Frustrating spins 1 on a 7-site fragment of the face-centred cubic lattice

All 7 sites have spin s = 1. H = Σ J Sᵢ·Sⱼ over 11 bonds:
J = 1 on 1–5, 2–4, 2–6, 3–5, 4–5, 4–7, 5–6, 6–7
J = x on 1–3, 2–5, 5–7
As x rises from 0, bound the first point x* at which the ground state's total spin changes.

Bounds are rounded outwards (lower ones down, upper ones up), and the intercepts and slopes of the states' lines are rounded up. Percentages come from the printed bounds.

Write H = A + xB. For x ≤ 0, Lieb–Mattis applies to the sublattices {1,3,4,6} and {2,5,7}, of spins 4×1 = 4 and 3×1 = 3, so S = 1. Let E be the lowest energy with S = 1, and F that of the other 7 sectors. Certified diagonalization (<0.1 s) gives, at x = 0:
S | multiplets | energy ≥ | slope ⟨B⟩ ≤
0 | 36 | −9.486 | 0.886
1 | 91 | −10.403 | 2.840
2 | 105 | −9.670 | 2.531
3 | 84 | −8.195 | 2.343
4 | 49 | −5.760 | 2.252
The 3 sectors left out have energy ≥ −2.277.

Split B into solvable pieces, with S(…) summing spins:
  S₅·S(2,7) ≥ −1×(2 + 1) = −3
  S₁·S₃ ≥ −1×(1 + 1) = −2
So B ≥ −3 − 2 = −5. By Weyl, F ≥ −9.67 − 5x while E's state at x = 0 gives E ≤ −10.402 + 2.84x, so x* ≥ 0.732/7.84 ≥ 0.0933.

E and F are concave, so they lie above their chords and below their states' lines ⟨A⟩ + x⟨B⟩. The spin holds while one of E's lines is under F's chords, and has changed once one of F's lines is under E's chords. A coarse scan first finds the spin changed at x = 0.5, so start there.
x = 0.5: E ≥ −9.029 with line −10.328 + 2.602x, and F ≥ −9.079 (S = 0) with line −9.424 + 0.692x.
  −10.328 + 2.602x minus F's chord is −0.658 at 0 and 0.052 at 0.5, so x* ≥ 0.5×0.658/0.71 ≥ 0.463.
  −9.424 + 0.692x minus E's chord is 0.979 at 0 and −0.049 at 0.5, so x* ≤ 0.5×0.979/1.028 ≤ 0.477.
x = 0.47: E ≥ −9.1067 with line −10.342 + 2.6284x, and F ≥ −9.0999 (S = 0) with line −9.4357 + 0.7146x.
  [0, 0.47] is safe: at worst, at 0.47, −9.106 < −9.100.
  −10.342 + 2.6284x minus F's chord is −0.006752 at 0.47 and 0.0512 at 0.5, so x* ≥ 0.47 + 0.03×0.006752/0.057952 ≥ 0.4734.
  −9.4357 + 0.7146x minus E's chord is 0.006862 at 0.47 and −0.0494 at 0.5, so x* ≤ 0.47 + 0.03×0.006862/0.056262 ≤ 0.4737.

So 0.4734 ≤ x* ≤ 0.4737. The width is 0.063% of the lower end, and Weyl's bound reached 20% of that end. To first order in x, S = 0 would cross at (−9.486 + 10.403)/(2.84 − 0.886) ≈ 0.469. Classical spins start to cant near 0.500. Further diagonalization finds a ground state with S = 0 at x = 0.475 and 0.5; S = 0 or 1 (tied to rounding) at x = 1 and 1.5; S = 1 at x = 2, 3, 5 and 10.